TM gap above band 4 of a rectangular photonic crystal of round rods, with plane group p2mg

Light in the plane of an infinite crystal obeys −∇²E = (2πν)² εE, for the field perpendicular to the plane, where ν is 1 over the vacuum wavelength. The cell is spanned by perpendicular vectors of lengths 1 and 0.8. With centres in fractional coordinates, ε = 9 in discs of radius 0.06 centred at (1/4, 0.8) and (3/4, 0.2); ε = 9 in discs of radius 0.08 centred at (1/4, 1/4) and (3/4, 3/4); and ε = 1 elsewhere. Bound max ν₄(k) and min ν₅(k) over the Brillouin zone.

Bounds, including that on |k|, are rounded outwards (lower ones down, upper ones up). So are the percentages that bound gap/midgap, which come from the printed bounds on ν.

Wave vectors are listed in the reciprocal basis, so exp(2πi G·r) is periodic for integers G = (h, j), and |G|² = h² + 1.5625j². The discs fill f = 2×π×0.06²/0.8 ≈ 0.02827 and 2×π×0.08²/0.8 ≈ 0.05027 of the cell. So ε has mean 1.628 and Fourier coefficients 8 × Σ f F S, where F = 2J₁(x)/x at x = 2π|G| × radius, and S is the mean of exp(−2πi G·r) over the centres. These are the first few, with each entry calculated from unrounded values:

G | G² | x | F | S | coefficient
(1, 0) | 1 | 0.38, 0.50 | 0.982, 0.969 | 0, 0 | 0
(0, 1) | 1.5625 | 0.47, 0.63 | 0.972, 0.951 | 0.309, 0 | 0.068
(1, 1) | 2.5625 | 0.60, 0.80 | 0.955, 0.921 | 0.951, −1 | −0.165
(2, 0) | 4 | 0.75, 1.01 | 0.931, 0.879 | −1, −1 | −0.564
(2, 1) | 5.5625 | 0.89, 1.19 | 0.904, 0.834 | −0.309, 0 | −0.063
(0, 2) | 6.25 | 0.94, 1.26 | 0.893, 0.815 | −0.809, −1 | −0.491
(1, 2) | 7.25 | 1.02, 1.35 | 0.877, 0.788 | 0.588, 0 | 0.117

Write [g] for a function's matrix in the kept plane waves. Ritz's method, with [ε], gives upper bounds. By Cauchy–Schwarz, multiplication by a positive g is at least the operator that is [1/g]⁻¹ on those waves and 0 on the rest. Apply that to g = c − ε, with a constant c > 9. The omitted waves then decouple and see ε = c. So replacing [ε] by c − [1/g]⁻¹ gives lower bounds, so long as each omitted wave has |k + G|² ≥ cν².

Symmetry and time reversal leave 1/4 of the zone, a quadrilateral with corners Γ = (0, 0), X = (1/2, 0), Y = (0, 1/2) and S = (1/2, 1/2). There |k| ≤ 0.801, so c = (least omitted |G| − 0.801)²/1.28², rounded down, serves up to ν = 1.28. Where a coarse search puts the edges:

waves | next G² | c | ν₄ at Γ | ν₅ at Γ | time
15 | 6.25 | 1.76 | ≤ 0.906, no lower bound | ≤ 0.969, no lower bound | 4 ms
47 | 18.0625 | 7.26 | ≤ 0.851, no lower bound | ≤ 0.965, no lower bound | 7 ms
133 | 55.0625 | 26.7 | [0.818, 0.834] | [0.9533, 0.9604] | 40 ms
353 | 140.5625 | 74.5 | [0.8292, 0.8325] | [0.9581, 0.9594] | 0.3 s

With 353 waves, the symmetry points and corners have:

k | vacuum ν² | ν₄ | ν₅
Γ | 0, 1 (×2), 25/16 (×2) | [0.829, 0.833] | [0.958, 0.960]
X | 1/4 (×2), 29/16 (×4) | [0.797, 0.801] | [1.139, 1.143]
Y | 0.39 (×2), 1.39 (×4) | [0.740, 0.744] | [1.118, 1.121]
S | 0.64 (×4), 2.64 (×4) | [0.628, 0.631] | [1.198, 1.202]

The quadratic form is convex in k. So on a triangle, the top Ritz value in the centre's four lowest states is greatest at a corner, and bounds ν₄ from above. Five triangles give ν₄ ≤ 0.8757:

corners | its ν there
Γ, (0, 1/4), (1/4, 1/4) | 0.8566, 0.8081, 0.8011
Γ, X, (1/4, 1/4) | 0.8595, 0.8229, 0.8056
(0, 1/4), Y, (1/4, 1/4) | 0.8097, 0.7578, 0.7949
(1/4, 1/4), Y, S | 0.7943, 0.7966, 0.6645
(1/4, 1/4), X, S | 0.7894, 0.8757, 0.6757

For ν₅, take the lower-bound form, replace it by its tangent in k at the centre, and add a large penalty, of rank four, on its own four lowest states there. The least eigenvalue is then at most ν₅², and concave in k, so it's least at a corner. Five triangles give ν₅ ≥ 0.9017:

corners | its ν there
Γ, Y, (1/4, 1/4) | 0.9017, 1.0713, 1.0333
Γ, (1/4, 0), (1/4, 1/4) | 0.9147, 1.0202, 1.0424
(1/4, 0), X, (1/4, 1/4) | 1.0231, 1.1241, 1.0420
(1/4, 1/4), Y, S | 1.0460, 1.0572, 1.1609
(1/4, 1/4), X, S | 1.0494, 1.0974, 1.1518

Now bisect the worst cell repeatedly, each half keeping its parent's bound if that is better.

triangles | max ν₄ ≤ | min ν₅ ≥ | gap/midgap ≥ | time
2 + 2 | 0.9225 | 0.8339 | not proved | 0.2 s
5 + 5 | 0.8757 | 0.9017 | 2.9% | 0.5 s
20 + 20 | 0.8332 | 0.9577 | 13.9% | 2.4 s
80 + 80 | 0.8325 | 0.9581 | 14.0% | 9.8 s

So 0.8325 < ν < 0.9581 has no TM mode. Conversely ν₄ ≥ 0.8292 at Γ and ν₅ ≤ 0.9594 there too, which encloses both edges and limits the ratio to 14.6%. Before rounding, the cutoff's uncertainty in those two levels makes up nearly all of the enclosures' combined width. Those two Ritz states hold 84% and 12% of their electric energy where ε = 9.

TE modes fill this gap: band 4 runs from below 0.762 at S to above 1.178 at X.

With 147 waves and other sizes:

radius | max ν₄ | min ν₅
0.045, 0.065 | [0.912, 0.946] | [0.978, 0.985]
0.055, 0.075 | [0.842, 0.867] | [0.962, 0.971]
0.065, 0.085 | [0.782, 0.804] | [0.937, 0.948]
0.075, 0.095 | [0.733, 0.752] | [0.902, 0.917]

Raising ε anywhere lowers every frequency, so 0.867 < ν < 0.937 stays free of TM modes even if each radius errs independently by up to 0.005.